A lower bound on the ²P° energy of Rh³⁸⁺ from three moments of the distance between electrons

In Rh³⁸⁺, N = 7 electrons move around a fixed nucleus of charge Z = 45. In atomic units their nonrelativistic Hamiltonian is H = Σ h_i + Σ 1/r_ij, with h = −½∇² − Z/r and the second sum over the 21 pairs. We bound E, the lowest energy with total spin S = 1/2, orbital angular momentum L = 1 and odd parity, in the continuum and not just in a basis set. H conserves those and the z components of S and L, so we fix them all. States and levels of H always mean those of this sector. Working is shown rounded, but the final bounds have been verified in interval arithmetic from the exact integrals. Bounds on E are rounded outwards, and the windows between them come from the printed numbers. Some other working uses unrounded values, so its last digits may not match, and a number printed as zero may only be small.

Shells and pairs
The levels of h are −Z²/2n², which is −1012.5 for the K shell (1s) and −253.125 for the L shell (2s and 2p). Call everything orthogonal to them external, or X. There h ≥ −Z²/18 = −112.5. The lowest occupation of the shells is K²L⁵, with a one-electron energy of −(13/8)Z² = −3290.625. It has two ²P° terms, from the configurations A = 1s² 2s² 2p³ and B = 1s² 2p⁵.

The mean of any function of r₁₂ in a pair state is a combination of the direct and exchange radial integrals F^k and G^k of its k-th Legendre component. For Z = 1 these are:
integral | r₁₂ | 1/r₁₂ | 1/r₁₂²
F⁰(1s,1s) | 35/16 | 5/8 | 2/3
F⁰(1s,2s) | 1007/162 | 17/81 | 0.09007
G⁰(1s,2s) | −896/19683 | 16/729 | 512/10935
F⁰(1s,2p) | 2549/486 | 59/243 | 0.08833
G¹(1s,2p) | −896/2187 | 112/2187 | 256/3645
F⁰(2s,2s) | 2167/256 | 77/512 | 4/105
F⁰(2s,2p) | 2001/256 | 83/512 | 17/420
G¹(2s,2p) | −837/256 | 45/512 | 3/56
F⁰(2p,2p) | 1815/256 | 93/512 | 11/210
F²(2p,2p) | −165/256 | 45/512 | 2/21

They scale as 1/Z, Z and Z². Here are the pair states at Z = 45, with the mean number of pairs that the ²P° terms have in each.
pair | number in A | number in B | integrals | ⟨r₁₂⟩ | ⟨1/r₁₂⟩ | ⟨1/r₁₂²⟩
1s² ¹S | 1 | 1 | F⁰ | 0.04861 | 28.12 | 1350
1s2s ¹S | 1 | 0 | F⁰ + G⁰ | 0.1371 | 10.43 | 277.2
1s2s ³S | 3 | 0 | F⁰ − G⁰ | 0.1391 | 8.457 | 87.57
1s2p ¹P° | 3/2 | 5/2 | F⁰ + (1/3)G¹ | 0.1135 | 11.69 | 226.3
1s2p ³P° | 9/2 | 15/2 | F⁰ − (1/3)G¹ | 0.1196 | 10.16 | 131.5
2s² ¹S | 1 | 0 | F⁰ | 0.1881 | 6.768 | 77.14
2s2p ¹P° | 3/2 | 0 | F⁰ + (1/3)G¹ | 0.1495 | 8.613 | 118.1
2s2p ³P° | 9/2 | 0 | F⁰ − (1/3)G¹ | 0.1979 | 5.977 | 45.80
2p² ¹S | 2/3 | 2/3 | F⁰ + (2/5)F² | 0.1518 | 9.756 | 183.2
2p² ³P | 3/2 | 6 | F⁰ − (1/5)F² | 0.1604 | 7.383 | 67.50
2p² ¹D | 5/6 | 10/3 | F⁰ + (1/25)F² | 0.1570 | 8.332 | 113.8
The pairs 2s² ¹S and 2p² ¹S have the same symmetry. The element between them, −G¹(2s,2p)/√3, is 0.04195 for r₁₂, −2.283 for 1/r₁₂ and −62.63 for 1/r₁₂². That is all that connects A and B, with a factor √6/3.

The upper bound
Summed over the pairs, the repulsion is 28.12 + 10.43 + 3·8.457 + (3/2)·11.69 + (9/2)·10.16 + 6.768 + (3/2)·8.613 + (9/2)·5.977 + (2/3)·9.756 + (3/2)·7.383 + (5/6)·8.332 = 198.3 in A, likewise 212.1 in B, and −1.9 between them. The lower eigenvalue of that matrix is 198.0, so the hydrogenic state has the energy −3092.6. With Z − q in place of Z in its orbitals, it has −(13/8)(Z² − q²) + 4.401(Z − q). That is least at q = 1.35, and gives E ≤ −3095.5. Hydrogenic orbitals with the separate charges 44.6 for 1s, 43.2 for 2s and 42.1 for 2p, made orthogonal in order of n, give E ≤ −3097.0 from A alone.

A first lower bound
Bazley's inequality says that 1/r₁₂ ≥ Π(Π r₁₂ Π)⁻¹Π for any projector Π on pair states. For each pair we may choose Π according to where the other electrons are, since that commutes with everything that acts on the pair. Take Π to project on the KK, KL or LL pair states, whichever makes the number of K electrons 2. The resulting Hamiltonian conserves the occupation of the shells. With two K electrons, each pair within the K and L shells keeps a repulsion of 1/⟨r₁₂⟩. The exception is 2s² ¹S with 2p² ¹S, whose 2 × 2 matrix has to be inverted. That gives them 5.665 and 7.019, with −1.565 between them. All other pairs keep nothing.

In K²L⁵ the repulsion kept is 20.57 + 7.293 + 3·7.187 + (3/2)·8.809 + (9/2)·8.362 + 5.665 + (3/2)·6.690 + (9/2)·5.053 + (2/3)·7.019 + (3/2)·6.234 + (5/6)·6.370 = 158.0 in A, likewise 168.6 in B, and −1.3 between them. The lower eigenvalue of that matrix is 157.9, which gives an energy of −3132.7. In K²L⁴X, the K and L electrons must have spin 0 or 1. Of such terms, 1s² 2s² 2p² with 1s² 2p⁴ ³P keeps the least repulsion, 20.57 + 7.293 + 3·7.187 + 8.809 + 3·8.362 + 5.665 + 6.690 + 3·5.053 + 6.234 = 117.1 in 1s² 2s² 2p², likewise 126.3 in 1s² 2p⁴, and −0.9 between them. The lower eigenvalue of that matrix is 117.0. In the same way, each other occupation that occurs in the sector has a floor under its energy.
occupation | one-electron energy ≥ | lowest term | repulsion kept | floor
K²L⁴X | −3150.0 | 1s² 2s² 2p² with 1s² 2p⁴ ³P | 117.0 | −3033.0
K²L³X² | −3009.4 | 1s² 2s² 2p with 1s² 2p³ ²P° | 82.8 | −2926.6
KL⁶ | −2531.2 | – | 0 | −2531.2
KL⁵X | −2390.6 | – | 0 | −2390.6
KL⁴X² | −2250.0 | – | 0 | −2250.0
L⁷ | −1771.9 | – | 0 | −1771.9
L⁶X | −1631.2 | – | 0 | −1631.2
L⁵X² | −1490.6 | – | 0 | −1490.6
Of the remaining occupations that symmetry doesn't rule out, K²L²X³ has the lowest floor, −2814.0.
Every floor is higher, so E ≥ −3132.8.

Spending the spare energy
The other occupations have energy to spare, and we can trade it for more repulsion in the lowest one. Write V = 1/r₁₂, W = Π(Π r₁₂ Π)⁻¹Π and Q = 1 − Π. Bazley's inequality loses Δ = ΠVΠ − W. For any operator Y, expanding (1 − r₁₂Y)†V(1 − r₁₂Y) ≥ 0 gives V ≥ Y + Y† − Y†r₁₂Y. With Y = (1 − τ)W + τVΠ, that is V ≥ ΠVΠ − (1 − τ)²Δ + τ(QVΠ + ΠVQ). The last term takes the pair out of Π, and we remove it by completing a square with any κ > 0:
V ≥ ΠVΠ − (1 − τ)²Δ − τ²σ²/κ − κQ, where σ² = ΠV²Π − (ΠVΠ)².
The best τ is Δκ/(Δκ + σ²), which recovers τΔ. In return, a pair that is outside Π now attracts with strength κ. We use this only where the other electrons' shells are those of K²L⁵ less a pair in Π, with its own κ and τ for KK, KL and LL pairs, and keep Bazley's inequality elsewhere.

For example, 1s2p ³P° has Δ = 10.16 − 1/0.1196 = 1.80 and σ² = 131.5 − 10.16² = 28.3. For small κ a class of pairs recovers about κΔ²/σ². Summed over the pairs:
pairs | Δ | σ² | Δ²/σ² in A
KK | 7.55 | 559 | 0.10
KL | 19.4 in A, 20.7 in B | 478 in A, 436 in B | 0.78
LL | 13.3 in A, 15.3 in B, −0.586 between | 249 in A, 281 in B, −20.3 between | 0.71

Each other occupation pays for every pair whose removal leaves the same shells as removing a pair from K²L⁵. Its spare energy, the height of its floor above −3132.7, has to cover both that payment and the gain in the bound.
occupation | spare energy | payment
K²L⁴X | 99.7 | 2κ_KL + 4κ_LL
K²L³X² | 206.1 | κ_LL
KL⁶ | 601.5 | 6κ_KK + 15κ_KL
KL⁵X | 742.1 | κ_KK + 5κ_KL
KL⁴X² | 882.7 | κ_KL
L⁷ | 1361 | 21κ_KK
L⁶X | 1501 | 6κ_KK
L⁵X² | 1642 | κ_KK

The occupation with the least to spare for each payment is K²L⁴X. A unit of its spare energy buys at first 0.78/2 = 0.39 from KL pairs or 0.71/4 = 0.18 from LL pairs. It pays nothing for KK pairs, so only the other occupations limit κ_KK. We optimize the prices in several forms, to two digits, and note which occupation has the least left over.
form | κ_KK | κ_KL | κ_LL | least left over | gain
all equal | 14 | 14 | 14 | K²L⁴X | 13.9
only KK pairs | 64 | 0 | 0 | L⁷ | 3.5
only KK and KL pairs | 20 | 31 | 0 | KL⁶ | 12.4
only KK and LL pairs | 64 | 0 | 22 | K²L⁴X | 10.7
all free | 47 | 20 | 10 | KL⁶ | 16.2

The proof
KK pairs: σ²/κ is 559/47 = 11.9, so take τ = 0.39 ≈ 7.55/(7.55 + 11.9). The loss is 0.61²·7.55 + 0.39²·11.9 = 4.62.
KL pairs: σ²/κ is 478/20 = 23.9, so take τ = 0.45 ≈ 19.4/(19.4 + 23.9). The loss is 0.55²·19.4 + 0.45²·23.9 = 10.7 in A, 10.7 in B.
LL pairs: σ²/κ is 249/10 = 24.9, so take τ = 0.35 ≈ 13.3/(13.3 + 24.9). The loss is 0.65²·13.3 + 0.35²·24.9 = 8.68 in A, 9.89 in B, −0.497 between.
So K²L⁵ keeps a repulsion of 174.3 in A, 186.9 in B and −1.4 between them, with the lower eigenvalue 174.1, for an energy of −3116.5. After paying, the lowest other floors are −2531.2 − 6·47 − 15·20 = −3113.2 for KL⁶, −3033.0 − 2·20 − 4·10 = −3113.0 for K²L⁴X and −2926.6 − 10 = −2936.6 for K²L³X².

Result
−3116.5 ≤ E ≤ −3097.0. The window of 19.5 is 9.8% of the hydrogenic state's repulsion, where Bazley's inequality alone left 35.8.